Density-matrix bounds for methyl nitrite (CH₃ONO) as C–O1–N bends, (8e, 8o)

The model geometry is Cs, with these bond lengths in Å: C–O1 1.42; N–O1 1.33; N–O2 1.20; C–H1 1.09; C–H2, C–H3 1.09. Angles: N–O1–C 119°, O2–N–O1 117°, H1–C–O1 106°, H2–C–O1 110°. Dihedrals: H2–C–O1–N −60°, O2–N–O1–C 0°, N–O1–C–H1 180°. From there the angle C–O1–N is set to θ = 90°, 105°, 120°, 135°, 150°, 165° and 180°, the two arms turning rigidly. At each point H is the Coulomb Hamiltonian of 8 electrons in the 8 natural orbitals of a ¹A′ CASSCF/def2-SVP solution, with 12 inner orbitals (10 a′, 2 a″) kept full. This finite model is defined by its integrals in double precision, and its lower bounds say nothing about the continuum.

Orbitals at 120° (Cs labels; main atomic weights):
1 (a′): σ(C–O1); O1 2p 54%, C 2p 21%
2 (a′): σ(C–O, N–O); N 2p 35%, O1 2p 27%, O2 2p 22%
3 (a′): σ(N–O); N 2p 35%, O1 2p 31%, O2 2p 29%
4 (a″): π(N–O2); O2 2p 62%, N 2p 36%
5 (a″): π*(N–O2); N 2p 55%, O2 2p 36%
6 (a′): σ*(N–O); N 2p 26%, N 2s 23%, O2 2p 18%
7 (a′): σ*(N–O); N 2p 42%, O2 2p 16%, O1 2s 9%, non-valence 11%
8 (a′): σ*(C–O1); C 2p 36%, O1 2p 31%

E(θ) is H's lowest singlet eigenvalue, in millihartree (mEh) from −243.466 hartree. The correlation energy will mean its depth below the restricted Hartree–Fock solution of H that is reached from Φ, the closed-shell determinant of these orbitals with most weight in that state. How do the lower bounds hold up along this path, and do MP2 or coupled cluster fall below them?

Energy bounds are rounded outwards (lower ones down, upper ones up), and MP2, CCSD and CCSD(T) energies towards E. The bounds' gaps, and the percentages that follow, come from the printed numbers.

⟨H⟩ is linear in the one- and two-electron density matrices (the moments), so its minimum under conditions that every state obeys is a lower bound, here certified in interval arithmetic. The minimizing moments are called the optimum. With annihilators a, occupations n = a†a and their total N, ⟨B†B⟩ ≥ 0 for any linear combination B of monomials aa (D), a†a† (Q) or a†a (G). For aaa (T1) or a†aa (T2), the three-electron terms cancel in ⟨B†B + BB†⟩ ≥ 0. The moments are spin-invariant, and obey the sum rules ⟨X(N − 8)⟩ = ⟨XS_z⟩ = 0 for X = 1 or a†a.

Full CI gives the trial state Ψ (¹A′), which is numerically exact, so the gaps below are the lower bounds' own slack.
θ | natural occupations | weight of Φ | correlation energy | E ≤
90° | 1.98 1.97 1.97 1.92 0.07 0.03 0.03 0.02 | 0.92 | 152 | −44.319
105° | 1.98 1.97 1.97 1.92 0.08 0.03 0.02 0.02 | 0.93 | 150 | −136.258
120° | 1.98 1.97 1.97 1.92 0.08 0.03 0.02 0.02 | 0.93 | 149 | −149.499
135° | 1.98 1.98 1.97 1.92 0.08 0.03 0.02 0.02 | 0.93 | 148 | −135.779
150° | 1.98 1.98 1.97 1.92 0.08 0.03 0.02 0.02 | 0.93 | 146 | −111.939
165° | 1.98 1.98 1.97 1.92 0.08 0.03 0.02 0.02 | 0.93 | 142 | −87.441
180° | 1.99 1.98 1.97 1.92 0.08 0.03 0.02 0.01 | 0.93 | 139 | −72.273

Lower bounds, with each gap as a share of the correlation energy:
θ | DQ | DQG | DQG+T1 | DQG+T1+T2
90° | −675 (415%) | −53.42 (6.0%) | −47.54 (2.1%) | −44.843 (0.34%)
105° | −761 (416%) | −145.07 (5.9%) | −139.26 (2.0%) | −136.748 (0.33%)
120° | −771 (417%) | −158.22 (5.9%) | −152.43 (2.0%) | −149.971 (0.32%)
135° | −743 (410%) | −144.37 (5.8%) | −138.71 (2.0%) | −136.238 (0.31%)
150° | −684 (392%) | −120.40 (5.8%) | −114.89 (2.0%) | −112.389 (0.31%)
165° | −597 (359%) | −95.78 (5.9%) | −90.40 (2.1%) | −87.882 (0.31%)
180° | −527 (327%) | −80.22 (5.7%) | −75.24 (2.1%) | −72.713 (0.32%)
mean seconds | 0.2 | 0.4 | 0.9 | 6.3

Next is the DQG optimum, uncertified. An eigenvalue is the least value of a condition's mean square over B with coefficients of norm 1 (– if above −10⁻⁵).
θ | DQG gap | largest difference from Ψ's occupations | T1 eigenvalue | T2 eigenvalue | gap closed by T1
90° | 9.101 | 0.0090 | −0.0062 | −0.014 | 65%
105° | 8.812 | 0.0089 | −0.0069 | −0.013 | 66%
120° | 8.721 | 0.0090 | −0.0070 | −0.011 | 66%
135° | 8.591 | 0.0091 | −0.0072 | −0.011 | 66%
150° | 8.461 | 0.0092 | −0.0071 | −0.010 | 65%
165° | 8.339 | 0.0092 | −0.0062 | −0.0097 | 65%
180° | 7.947 | 0.0092 | −0.0049 | −0.0093 | 63%

At 90°, where the DQG gap is largest in mEh, Ψ has the leading weights |22220000⟩ 0.924, |22202000⟩ 0.028, |22020200⟩ 0.0051 (digits are occupations of that point's natural orbitals, in order). The DQG optimum violates T2, for example on orbitals 3 [σ(N–O1)], 4 [π(N–O2)], 6 [σ*(N–O)], 7 [σ*(C–O1, N–O2)] and 8 [σ*(C–O, N–O)]. Take B₁ = a†₄↓a₈↑a₃↑, B₂ = a†₄↓a₇↑a₃↑ and B₃ = a†₄↓a₆↑a₃↑ (braces are anticommutators).
rounded mean of | Ψ | DQG
{B₁†, B₁} = n₃↑(1−n₄↓)n₈↑ + (1−n₃↑)n₄↓(1−n₈↑) = n₄↓ − n₃↑n₄↓ + n₃↑n₈↑ − n₄↓n₈↑ | 0.0141 | 0.0133
{B₂†, B₂} = n₃↑(1−n₄↓)n₇↑ + (1−n₃↑)n₄↓(1−n₇↑) | 0.0124 | 0.0109
{B₃†, B₃} = n₃↑(1−n₄↓)n₆↑ + (1−n₃↑)n₄↓(1−n₆↑) | 0.0074 | 0.0032
{B₁†, B₂} = [n₃↑(1−n₄↓) − (1−n₃↑)n₄↓]a†₈↑a₇↑ = (n₃↑ − n₄↓)a†₈↑a₇↑ | −0.0006 | 0.0040
{B₁†, B₃} = [n₃↑(1−n₄↓) − (1−n₃↑)n₄↓]a†₈↑a₆↑ = (n₃↑ − n₄↓)a†₈↑a₆↑ | 0.0043 | 0.0039
{B₂†, B₃} = [n₃↑(1−n₄↓) − (1−n₃↑)n₄↓]a†₇↑a₆↑ = (n₃↑ − n₄↓)a†₇↑a₆↑ | −0.0071 | −0.0066
For B = B₁ − B₂ − 2B₃, the last column gives ⟨B†B + BB†⟩ = 0.0133 + 0.0109 + 4×0.0032 − 2×0.0040 − 4×0.0039 − 4×0.0066 = −0.0130, against 0.0117 in Ψ. Alone, this 3×3 block gives E ≥ −53.39, closing 0.3% of the gap.

That optimum also violates T1, for example on orbitals 4 [π(N–O2)], 5 [π*(N–O2)], 7 [σ*(C–O1, N–O2)] and 8 [σ*(C–O, N–O)]. Take B₁ = a₈↑a₅↓a₅↑, B₂ = a₇↑a₅↓a₅↑, B₃ = a₇↑a₄↓a₄↑ and B₄ = a₈↑a₄↓a₄↑, with {B₁†, B₃} = {B₂†, B₄} = 0.
rounded mean of | Ψ | DQG
{B₁†, B₁} = n₅↑n₅↓n₈↑ + (1−n₅↑)(1−n₅↓)(1−n₈↑) = 1 − n₅↑ − n₅↓ − n₈↑ + n₅↑n₅↓ + n₅↑n₈↑ + n₅↓n₈↑ | 0.9474 | 0.9507
{B₂†, B₂} = n₅↑n₅↓n₇↑ + (1−n₅↑)(1−n₅↓)(1−n₇↑) | 0.9459 | 0.9503
{B₃†, B₃} = n₄↑n₄↓n₇↑ + (1−n₄↑)(1−n₄↓)(1−n₇↑) | 0.0395 | 0.0345
{B₄†, B₄} = n₄↑n₄↓n₈↑ + (1−n₄↑)(1−n₄↓)(1−n₈↑) | 0.0380 | 0.0337
{B₁†, B₂} = [n₅↑n₅↓ − (1−n₅↑)(1−n₅↓)]a†₈↑a₇↑ = −(1 − n₅↑ − n₅↓)a†₈↑a₇↑ | −0.0021 | 0.0064
{B₁†, B₄} = [n₈↑ + (1−n₈↑)]a†₅↑a†₅↓a₄↓a₄↑ = a†₅↑a†₅↓a₄↓a₄↑ | −0.1683 | −0.1764
{B₂†, B₃} = [n₇↑ + (1−n₇↑)]a†₅↑a†₅↓a₄↓a₄↑ = a†₅↑a†₅↓a₄↓a₄↑ | −0.1683 | −0.1764
{B₃†, B₄} = [n₄↑n₄↓ − (1−n₄↑)(1−n₄↓)]a†₇↑a₈↑ = −(1 − n₄↑ − n₄↓)a†₇↑a₈↑ | 0.0022 | −0.0056
For B = B₁ + B₂ + 5B₃ + 5B₄, the last column gives ⟨B†B + BB†⟩ = 0.9507 + 0.9503 + 25×0.0345 + 25×0.0337 + 2×0.0064 − 10×0.1764 − 10×0.1764 − 50×0.0056 = −0.1892, against 0.5706 in Ψ. Alone, this 4×4 block gains next to nothing.

At 120°, Ψ has the leading weights |22220000⟩ 0.926, |22202000⟩ 0.030, |22111010⟩ 0.0045. The DQG optimum violates T2, for example on orbitals 2 [σ(C–O, N–O)], 4 [π(N–O2)], 5 [π*(N–O2)] and 6 [σ*(N–O)]. Take B₁ = a†₂↓a₄↓a₄↑ and B₂ = a†₆↑a₅↑a₄↑.
rounded mean of | Ψ | DQG
{B₁†, B₁} = (1−n₂↓)n₄↑n₄↓ + n₂↓(1−n₄↑)(1−n₄↓) = n₂↓ − n₂↓n₄↑ − n₂↓n₄↓ + n₄↑n₄↓ | 0.0402 | 0.0393
{B₂†, B₂} = n₄↑n₅↑(1−n₆↑) + (1−n₄↑)(1−n₅↑)n₆↑ | 0.0013 | 0.0003
{B₁†, B₂} = [n₄↑ + (1−n₄↑)]a†₄↓a†₆↑a₅↑a₂↓ = a†₄↓a†₆↑a₅↑a₂↓ | −0.0044 | −0.0080
In the last column the cross term's size exceeds the Cauchy–Schwarz limit √(0.0393×0.0003) = 0.0034. For B = B₁ + 4B₂, ⟨B†B + BB†⟩ = 0.0393 + 16×0.0003 − 8×0.0080 = −0.0199, against 0.0258 in Ψ. Alone, this 2×2 block gives E ≥ −158.14, closing 0.9% of the gap.

That optimum also violates T1, for example on orbitals 4 [π(N–O2)], 5 [π*(N–O2)] and 7 [σ*(N–O)]. Take B₁ = a₇↑a₅↑a₄↓ and B₂ = a₇↓a₅↑a₄↑.
rounded mean of | Ψ | DQG
{B₁†, B₁} = n₄↓n₅↑n₇↑ + (1−n₄↓)(1−n₅↑)(1−n₇↑) = 1 − n₄↓ − n₅↑ − n₇↑ + n₄↓n₅↑ + n₄↓n₇↑ + n₅↑n₇↑ | 0.0058 | 0.0040
{B₂†, B₂} = n₄↑n₅↑n₇↓ + (1−n₄↑)(1−n₅↑)(1−n₇↓) | 0.0009 | −0.0001
{B₁†, B₂} = [n₅↑ + (1−n₅↑)]a†₄↓a†₇↑a₇↓a₄↑ = a†₄↓a†₇↑a₇↓a₄↑ | 0.0009 | 0.0019
The last column's −0.0001 for B₂ is already impossible, and the cross term makes it worse. For B = B₁ − 2B₂, ⟨B†B + BB†⟩ = 0.0040 − 4×0.0001 − 4×0.0019 = −0.0040, against 0.0058 in Ψ. Alone, this 2×2 block gains next to nothing.

At 180°, Ψ has the leading weights |22220000⟩ 0.931, |22202000⟩ 0.031, |22111100⟩ 0.011. The DQG optimum violates T1, for example on orbitals 1 [on O1], 4 [π(N–O2)], 5 [π*(N–O2)] and 8 [partly outer O1 p]. Take B₁ = a₈↑a₅↑a₁↓ and B₂ = a₅↓a₅↑a₄↑.
rounded mean of | Ψ | DQG
{B₁†, B₁} = n₁↓n₅↑n₈↑ + (1−n₁↓)(1−n₅↑)(1−n₈↑) = 1 − n₁↓ − n₅↑ − n₈↑ + n₁↓n₅↑ + n₁↓n₈↑ + n₅↑n₈↑ | 0.0030 | 0.0012
{B₂†, B₂} = n₄↑n₅↑n₅↓ + (1−n₄↑)(1−n₅↑)(1−n₅↓) | 0.0004 | 0.0001
{B₁†, B₂} = [n₅↑ + (1−n₅↑)]a†₁↓a†₈↑a₅↓a₄↑ = a†₁↓a†₈↑a₅↓a₄↑ | 0.0000 | −0.0017
In the last column the cross term's size exceeds the Cauchy–Schwarz limit √(0.0012×0.0001) = 0.0003. For B = B₁ + B₂, ⟨B†B + BB†⟩ = 0.0012 + 0.0001 − 2×0.0017 = −0.0021, against 0.0034 in Ψ. Alone, this 2×2 block, the better of two tried, gives E ≥ −80.20, closing 0.3% of the gap.

MP2, CCSD (iterated from the CISD amplitudes) and CCSD(T) are floating-point values for the same H, on the restricted Hartree–Fock solution that Φ relaxes to.
θ | HOMO–LUMO gap (hartree) | MP2 | CCSD | CCSD(T)
90° | 0.82 | −17.5 | −43.11 | −43.66
105° | 0.82 | −109.3 | −135.05 | −135.62
120° | 0.81 | −122.7 | −148.29 | −148.86
135° | 0.81 | −109.3 | −134.56 | −135.13
150° | 0.81 | −86.2 | −110.72 | −111.29
165° | 0.81 | −62.9 | −86.23 | −86.80
180° | 0.81 | −49.2 | −71.09 | −71.64
All the values shown lie above the upper bounds, and so above E.

One point's lower bound and another's upper bound enclose E(180°) − E(120°), which the trial energies put at 77.226.
conditions | at least | at most | width over that
DQG | −80.22 − (−149.499) = 69.279 | −72.273 − (−158.22) = 85.947 | 22%
DQG+T1 | −75.24 − (−149.499) = 74.259 | −72.273 − (−152.43) = 80.157 | 7.6%
DQG+T1+T2 | −72.713 − (−149.499) = 76.786 | −72.273 − (−149.971) = 77.698 | 1.2%
DQG proves that 120° is the lowest of these points in this orbital space, whereas DQ cannot rule out 90°, 105°, 135°, 150°, 165° or 180°.